One electron on the bare nuclei of C₂H₅P (SMILES C=CP)

The 8 nuclei of C₂H₅P are fixed by this idealized Z-matrix, in bohr and degrees:
C1
C2 C1 2.55
P3 C2 3.5 C1 120
H4 C1 2.05 C2 123 P3 0
H5 C1 2.05 C2 120 P3 180
H6 C2 2.05 C1 120 H4 180
H7 P3 2.65 C2 99 C1 50
H8 P3 2.65 C2 99 C1 150
One nonrelativistic electron in ℝ³ has H = −½Δ − Σ Zᵢ/rᵢ in atomic units. We enclose the deepest levels of this ion, C₂H₅P³¹⁺.

Bounds are rounded outwards (lower ones down, upper ones up). Percentages come from the printed numbers.

Near a nucleus Z, the other 7 attract by Φ + U₁ + U₂ + …, where the multipole Uₗ has the angular mean square (Mₗrˡ)²/(2l+1), so M₁ is the field. Its 1s level should be near e = −Z²/2 − Φ. Distances are shown rounded, but all sums use them unrounded.
P3: Φ = 6/5.26 + 6/3.5 + 1/5.57 + 1/7.17 + 1/4.86 + 2×1/2.65 ≈ 4.134, so e ≈ −116.634. The fields, 0.49 from C2, 0.22 from C1, 0.14 from H7, 0.14 from H8 and 3 more, combine to M₁ = 0.747; M₂ = 0.138 and M₃ = 0.062.

Cutting space into disjoint balls and their exterior, with Neumann conditions, lowers every level. For a nucleus alone in a ball of radius d, the slopes of hydrogen's regular s and p solutions at Zd give floors, in units of Z²: P (d = 1) has its first two levels above −0.501×225 and −0.126×225; C (d = 0.8) has no level under −0.509×36; H (d = 0.6) has no level under −2.557. In P3's ball the others attract by at most Σ Z/(distance − 1) ≈ 6/4.26 + 6/2.5 + 1/4.57 + 1/6.17 + 1/3.86 + 2×1/1.65, which rounds up to 5.7. The exterior's potential is harmonic, so it is lowest on some ball's surface. For each ball, here are that attraction, the floors under its first two levels, and the floor under the potential on its surface.
ball | others | first | second | surface
C1 | 9.1 | −27.5 | – | −16.6
C2 | 11.0 | −29.4 | – | −18.5
P3 | 5.7 | −118.5 | −34.1 | −20.7
H7 (the worst H) | 10.9 | −13.5 | – | −12.6
So at most one level lies under ρ = −34.1, set by P3's second level, and the ground energy is at least −118.5, against −512 for the united atom. The balls tried give no ρ a full hartree above the 1s levels of C, so those aren't enclosed.

With that count, Temple's lower bound lies about σ²/(−34.1 − e) under the energy of a trial function with variance σ². A plain 1s has σ² ≈ M₁²/Z² + 9M₂²/2Z⁴ + 45M₃²/Z⁶. The factor 1 + Σ Uₗ(1/(lZ²) + r/((l+1)Z)), over l ≤ L, cancels those multipoles and gains about 9M₁²/4Z⁴ + 15M₂²/2Z⁶ + 525M₃²/8Z⁸.
P3: σ² ≈ 0.747²/225 + 0.138²/11250 + 0.062²/253125 ≈ 0.0025, and with every remainder bounded it is at most 0.0025, costing 0.0025/82.5 = 3.0×10⁻⁵. Polarizing gains 2.5×10⁻⁵ + 1.3×10⁻⁸ + 9.8×10⁻¹¹, and leaves σ² ≤ 1.9×10⁻⁶, 2.1×10⁻⁸, 4.6×10⁻⁹ for L = 1, 2, 3.

Temple's and Ritz's bounds take 90 ms of interval arithmetic. The table has the level's enclosure without polarization, its widths before rounding as L grows, and the best enclosure.
level | near | L=0 | widths at L=1, 2, 3 | best | width/Φ
1 | P3 | [−116.634078, −116.634047] | 2×10⁻⁸, 3×10⁻¹⁰, 6×10⁻¹¹ | [−116.634072338, −116.634072337] | 2×10⁻⁸%

To more digits P3's e is in [−116.6340475, −116.6340474], so level 1 lies between 2.48×10⁻⁵ and 2.50×10⁻⁵ below it. The balls' −118.5 was 1.6% too low.